Choosing N-representability conditions beyond P, Q and G: 4 electrons in 5 orbitals of Zn(CH₃)₂ with its Zn–C6 bond stretched to 3.85 Å

Zn(CH₃)₂, bent to 120°, with its Zn–C6 bond stretched from 1.97 to 3.85 Å. Bond lengths in Å: Zn–C2 1.97. We keep 4 electrons in 5 localized RHF/def2-SVP orbitals, and freeze the other 44. Filled in the mean field: 1 = σ(Zn–C2), 2 = σ(Zn–C6). Empty: 3 = p(Zn), 4 = σ*(C2–Zn–C6), 5 = σ*(Zn–C2).

H = Σ h_pq E_pq + ½ Σ (pq|rs)(E_pq E_rs − δ_qr E_ps), where E_pq = a_p†a_q + b_p†b_q, and a and b annihilate up and down electrons. Our bounds are for this finite model, defined by these rounded integrals, with h_pq = h_qp, (pq|rs) = (qp|rs) = (rs|pq) and all others zero. Repulsion integrals under 2 were replaced by their mean field. All energies are in millihartree.
h11 = −1337, h22 = −925, h33 = −778, h44 = −881, h55 = −642, h12 = −23, h14 = −53, h15 = 16, h24 = 32, h25 = −25, h34 = 2, h45 = −50
(11|11) = 513, (11|22) = 167, (11|33) = 297, (11|44) = 322, (11|55) = 325, (22|22) = 347, (22|33) = 200, (22|44) = 260, (22|55) = 224, (33|33) = 350, (33|44) = 259, (33|55) = 279, (44|44) = 300, (44|55) = 278, (55|55) = 297
(12|12) = 7, (13|13) = 24, (14|14) = 75, (15|15) = 42, (23|23) = 17, (24|24) = 92, (25|25) = 42, (34|34) = 37, (35|35) = 18, (45|45) = 78
(11|12) = −8, (11|14) = 97, (11|15) = −18, (11|24) = −63, (11|25) = 3, (11|45) = −117, (22|12) = −11, (22|14) = −31, (22|15) = −5, (22|24) = 81, (22|25) = 30, (22|45) = 68, (33|12) = 20, (33|14) = −20, (33|15) = 25, (33|24) = −63, (33|25) = −31, (33|45) = −20, (44|12) = −6, (44|14) = 28, (44|15) = −19, (44|24) = 6, (44|25) = 14, (44|45) = −18, (55|12) = 4, (55|14) = 18, (55|15) = −2, (55|24) = −34, (55|25) = −18, (55|45) = −23
(12|14) = −14, (12|15) = 10, (12|24) = −18, (12|25) = −13, (12|45) = 2, (13|23) = 16, (13|34) = −27, (13|35) = 10, (14|15) = −42, (14|24) = −12, (14|25) = 8, (14|45) = −54, (15|24) = −6, (15|25) = −5, (15|45) = 10, (23|34) = −24, (23|35) = −2, (24|25) = 51, (24|45) = 43, (34|35) = −4

How cheaply can we bound the energy E of the lowest singlet to within 0.1? The variational 2-RDM (two-electron reduced density matrix) lower bound, or bootstrap, is a semidefinite program. Its unknowns are the one- and two-body moments (expectation values), and it minimizes ⟨H⟩ under conditions that the true state meets. The moments that it finds, the minimizer, need not be those of any state. They can be taken real, and averaged over spin rotations. We start with the sum rules ⟨N⟩ = 4, ⟨E_pq N⟩ = 4⟨E_pq⟩ and ⟨S²⟩ = 0, and with ⟨O†O⟩ ≥ 0 for every O that removes two electrons (the P condition), adds two (Q) or moves one (G). At each step we try further conditions, going on to larger ones, up to a limit, if none gains much. We shortlist them by their results, and from that list keep the cheapest that meets the target, or else the cheapest that gains at least half as much as the best.

For orbital 1, say, α1 = a1†a1, β1 = b1†b1, α1′ = 1 − α1, n1 = E11, m1 = 2 − n1, S1 is its spin, and s1 and d1 project on single and double occupation. A configuration lists the number of electrons in each orbital. The upper bound comes from a trial state, here the lowest singlet eigenvector, at −3077.763. Its main configurations, with their weights rounded down, are 22000 81.3%, 20020 8.6%, 20011 5.3%, 21010 1.2%, 11020 0.89%, 20002 0.83%. Numbers are computed in floating point unless they are called proved. Proved bounds are rounded outwards. Unproved energies and gains can be off by 1 in their last digit, as we round them so that they add up. Working uses the printed numbers, an expectation value given without working uses the unrounded moments, and a 0 may be a small number rounded.

Step 1. P, Q and G give −3079.273, which leaves a gap of 1.510. We show a few of the moments, rounded, in units of 10⁻⁴. We mostly pick ones that differ a lot from the trial state's, or that a test below depends on.
moment | meaning | trial state | minimizer
d3 | p(Zn) doubly occupied | 29 | 46
m1m2 | holes in σ(Zn–C2) times holes in σ(Zn–C6) | 180 | 331
m1n4 | holes in σ(Zn–C2) times electrons in σ*(C2–Zn–C6) | 499 | 584
m2n4 | holes in σ(Zn–C6) times electrons in σ*(C2–Zn–C6) | 4925 | 5005
n3n4 | electrons in p(Zn) times electrons in σ*(C2–Zn–C6) | 15 | 148
S2·S3 | spin correlation of σ(Zn–C6) and p(Zn) | 0 | −11
E41² | a pair from σ(Zn–C2) to σ*(C2–Zn–C6) | −1346 | −1593
Against the trial state, the minimizer changes the terms of H that move no electrons by +0.49. Among the others, it saves most on moving a pair from σ(Zn–C2) to σ*(C2–Zn–C6) (−1.85), then a pair from σ(Zn–C6) to σ*(C2–Zn–C6) (−0.65).

Erdahl's T1 condition is ⟨O†O + OO†⟩ ≥ 0 for any sum O of products of three annihilators. The three-body terms cancel. T2 is like T1, but for products of a creator followed by two annihilators. The negative eigenvalues of the whole T1 matrix, over spin orbitals, add up to −412 in those units, with most weight on products of the orbitals 124 (16%), 113 (13%), 244 (11%) and 144 (10%). Those of T2 add up to −2627, led by 4†13 (8%), 2†14 (6%), 1†24 (5%) and 2†15 (4%).

To find the numbered tests, we scan thousands of simple inequalities at the minimizer, and pick a few that it breaks, favouring short ones with a large estimated gain.

(1) The spin of p(Zn) can't pair fully with σ(Zn–C6) and σ*(Zn–C2) at once. They have spin j ≤ 1, and its product with a spin ½ is at least −(j + 1)/2. So S3·(S2 + S5) ≥ −s3.
⟨s3 + S2·S3 + S3·S5⟩ = 6 + (−11) + (−1) = −6, which is impossible. The trial state gives 0.1.

(2) This tests the amplitude for moving two electrons from σ(Zn–C6) and σ*(C2–Zn–C6) to σ(Zn–C2) and σ*(Zn–C2) with the T1 operators u = b1a4a5, v = a1a2b4 and w = a2a4b4, writing (u,v) for ⟨u†v + vu†⟩.
(u,u) = ⟨β1α4α5 + β1′α4′α5′⟩ = ⟨β1′ − β1′α4 − β1′α5 + α4α5⟩ = 170 − 147 − 33 + 21 = 11
(v,v) = ⟨α1α2β4 + α1′α2′β4′⟩ = ⟨β4 + α1′α2′ − α1′β4 − α2′β4⟩ = 1370 + 62 − 147 − 1217 = 68
(w,w) = ⟨α2α4β4 + α2′α4′β4′⟩ = ⟨α2′ − α2′α4 − α2′β4 + α4β4⟩ = 1651 − 1286 − 1217 + 1039 = 187
(u,v) = 0
(u,w) = ⟨−a5†b1†b4a2⟩ = −42
(v,w) = ⟨a4†a1α2′ − a4†a1β4⟩ = 17 − (−54) = 71
For O = 3u − v + w, (O,O) = 9(11) + 68 + 187 − 6(0) + 6(−42) − 2(71) = −40, which is impossible. The trial state gives 151. Mixing in 40/191 ≈ 21% of the trial state would repair it, so alone it can close at most that much of the gap.

(3) The spin of σ(Zn–C6) can couple to p(Zn) only while that holds one electron, and S2·S3 is −¾ in a singlet and ¼ in a triplet. So S2·S3 ≥ −¾ s3.
⟨¾ s3 + S2·S3⟩ = ¾(6) + (−11) = −6.5, which is impossible. The trial state gives 0.1.

Braces limit O to some orbitals. Three sets in braces give the orbitals for each of O's three factors. Doublet or quartet limits O to that spin. We can ask that a few orbitals have a positive reduced density matrix, with only the electron numbers and spins that the other orbitals can complete. Its higher moments are new unknowns, shared with any other condition on those orbitals.
A condition's cost is its number of Lagrange multipliers: one for an equation or inequality, and r(r + 1)/2 for each spin block with r rows, which makes 1000 for P, Q and G. Its least eigenvalue is that of its matrix at the current minimizer, in the moments' units, with a row for each distinct product of operators. Its gain is the rise in the bound when we add it and solve again. A density matrix has a row for each allowed state. Higher moments are chosen to make the least eigenvalue as large as possible, even where kept conditions share them.
To search for good orbitals for a type of condition, we estimate the gains of many choices, solve with up to three of the most promising, and list the best. Other candidates may just take the orbitals of a numbered test. In all we solve with 21 conditions, and list 11.
condition | cost | least eigenvalue | gain
(2) alone | 1 | – | 0.007
(3) alone | 1 | – | 0.065
(1) alone | 1 | – | 0.031
quartet T2 on {3}†{2,4}{3,4} | 6 | −9.0 | 0.133
T2 on {3}†{3}{2,4} | 13 | −16 | 0.154
density matrix of {2,3} | 15 | −1.0 | 0.066
(3) for every choice of orbitals | 20 | – | 0.065
(1) for every choice of orbitals | 30 | – | 0.039
T1 on {1,2,4} | 37 | −17 | 0.118
quartet T2 on {2,4,5} | 45 | −10 | 0.146
quartet T2 on {1,4}†{1,4,5}{2,4,5} | 78 | −25 | 0.464
We keep quartet T2 on {1,4}†{1,4,5}{2,4,5}, and the gap falls to 1.046.

Step 2. The unit is now 10⁻⁵.
moment | meaning | trial state | minimizer
d3 | p(Zn) doubly occupied | 287 | 440
m2n3 | holes in σ(Zn–C6) times electrons in p(Zn) | 662 | 1573
n3n4 | electrons in p(Zn) times electrons in σ*(C2–Zn–C6) | 147 | 777
S2·S3 | spin correlation of σ(Zn–C6) and p(Zn) | 0 | −117
E41² | a pair from σ(Zn–C2) to σ*(C2–Zn–C6) | −13462 | −14651

The negative eigenvalues of T1 add up to −1770, led by 223 (14%), 124 (14%), 144 (12%) and 113 (9%). Those of T2 add up to −12809, led by 2†14 (7%), 4†13 (5%), 4†23 (4%) and 1†12 (4%).

(4) W = 2 S2·S3 + S1·S3 vanishes unless p(Zn) has an unpaired electron. If only orbital 2 has one too, W ≥ −3/2, and if only 1 has, W ≥ −¾. If both have, W is ¾ in the quartet and −¾ ± ½√3 in the doublets. So, rounding down, W ≥ −(13/8) s3.
⟨(13/8) s3 + 2 S2·S3 + S1·S3⟩ = (13/8)(68) + 2(−117) + 3 = −120.5, which is impossible. The trial state gives 1.3.

(5) The spin of σ*(Zn–C2) can couple to p(Zn) only while that holds one electron. So S3·S5 ≤ ¼ s3.
⟨¼ s3 − S3·S5⟩ = ¼(68) − 43 = −26, which is impossible. The trial state gives 0.5.

T2′ extends T2 by letting each of its two squares add its own single annihilators, on any of the same orbitals, to O.
We solve with 20 conditions, and list 11.
condition | cost | least eigenvalue | gain
(5) alone | 1 | – | 0.009
density matrix of {3,5} | 15 | −13 | 0.010
T2 on {3}†{3}{2,4,5} | 27 | −90 | 0.157
quartet T2 on {2,3,4} | 45 | −92 | 0.132
(4) for every choice of orbitals | 60 | – | 0.053
quartet T2 on {1,3}†{1,3,4}{2,3,4} | 78 | −91 | 0.157
T2′ on {2,3} | 81 | −45 | 0.049
density matrix of {1,2,3} | 91 | −11 | 0.096
T2′ on {3}†{3}{2,4,5} | 111 | −93 | 0.158
T1 on {1,2,4,5} | 220 | −125 | 0.170
density matrices of {2,3,4}, {2,3,5} and {2,4,5} | 273 | −12 | 0.250
We keep T2 on {3}†{3}{2,4,5}, and the gap falls to 0.889.

Step 3. The unit is now 10⁻⁴.
moment | meaning | trial state | minimizer
n3 | electrons in p(Zn) | 58 | 82
m2n3 | holes in σ(Zn–C6) times electrons in p(Zn) | 66 | 132
n3n4 | electrons in p(Zn) times electrons in σ*(C2–Zn–C6) | 15 | 62
E41² | a pair from σ(Zn–C2) to σ*(C2–Zn–C6) | −1346 | −1444
E51E42 | electrons from σ(Zn–C2) to σ*(Zn–C2) and from σ(Zn–C6) to σ*(C2–Zn–C6) | 768 | 909

The negative eigenvalues of T2 add up to −1125, led by 2†14 (7%), 4†23 (5%), 4†13 (4%) and 1†12 (4%).

A triangle inequality says that the probabilities of an occupation pattern on three spin orbitals and of its opposite have a nonnegative sum.
We solve with 9 conditions, and list 5.
condition | cost | least eigenvalue | gain
quartet T2 on {2,4,5} | 45 | −2.2 | 0.029
density matrix of {1,2,4} | 91 | −2.0 | 0.380
quartet T2 on {1,4,5}†{1,4,5}{2,4,5} | 171 | −13 | 0.492
all triangle inequalities | 240 | 0.80 | 0.000
density matrices of {2,3,4}, {2,3,5} and {2,4,5} | 273 | −0.30 | 0.094
We keep the density matrix of {1,2,4}, and the gap falls to 0.509.

Step 4. The unit is now 10⁻⁵.
moment | meaning | trial state | minimizer
d3 | p(Zn) doubly occupied | 287 | 328
m2n3 | holes in σ(Zn–C6) times electrons in p(Zn) | 662 | 1098
n3n5 | electrons in p(Zn) times electrons in σ*(Zn–C2) | 29 | 303
S1·S3 | spin correlation of σ(Zn–C2) and p(Zn) | 0 | −54
E51E42 | electrons from σ(Zn–C2) to σ*(Zn–C2) and from σ(Zn–C6) to σ*(C2–Zn–C6) | 7681 | 9117
Against the trial state, the minimizer changes the terms of H that move no electrons by +0.19. Among the others, it saves most on moving two electrons from σ(Zn–C2) and σ(Zn–C6) to σ*(C2–Zn–C6) and σ*(Zn–C2) (−0.40), then a pair from σ(Zn–C2) to σ*(Zn–C2) (−0.26), then an electron from σ(Zn–C2) to σ*(Zn–C2) (−0.24).

The negative eigenvalues of T2 add up to −7863, led by 2†14 (7%), 4†25 (4%), 5†25 (4%) and 1†12 (4%).

(6) W = 3 S1·S3 + 2 S2·S3 vanishes unless p(Zn) has an unpaired electron. If only orbital 1 has one too, W ≥ −9/4, and if only 2 has, W ≥ −3/2. If both have, W is 5/4 in the quartet and −5/4 ± ½√7 in the doublets. So, rounding down, W ≥ −(21/8) s3.
⟨(21/8) s3 + 3 S1·S3 + 2 S2·S3⟩ = (21/8)(72) + 3(−54) + 2(−43) = −59, which is impossible. The trial state gives 2.6.

We solve with 10 conditions, and list 7.
condition | cost | least eigenvalue | gain
(6) alone | 1 | – | 0.011
(6) for every choice of orbitals | 60 | – | 0.012
density matrix of {2,4,5} | 91 | −4.5 | 0.155
quartet T2 on {1,4,5}†{1,4,5}{2,4,5} | 171 | −89 | 0.296
density matrices of {1,3,4}, {2,3,5} and {2,4,5} | 273 | −4.5 | 0.195
quartet T2 on {1,2,4,5} | 300 | −151 | 0.446
T2 on {1,4,5}†{1,2}{4,5} | 378 | −40 | 0.120
We keep quartet T2 on {1,2,4,5}, and the gap falls to 0.063.

These four additions cost 496, and meet the target. Leaving out each addition in turn would lose 0.000, 0.000, 0.023 and 0.446. So the density matrix of {1,2,4}, the costliest that the target can spare, could now be dropped, which would save 91 and leave a gap of 0.086. For comparison, P, Q and G would leave 0.326 with all of T1 at a cost of 875, or 0.001 with all of T2′ at a cost of 10455.

For the conditions that we kept, the Lagrange multipliers write H as a constant plus terms with nonnegative expectation values (a sum-of-squares certificate, too long to print). Rounding them and the trial state, checking in exact arithmetic and rounding the result outwards proves −3077.827 ≤ E ≤ −3077.763.
Evaluating the certificate in the trial state shows where the remaining gap is, rounded so as to add up: 0.010 in P, 0.018 in Q, 0.020 in G, 0.003 in the density matrix of {1,2,4} and 0.012 in quartet T2 on {1,2,4,5}. The other conditions have under 0.001 each.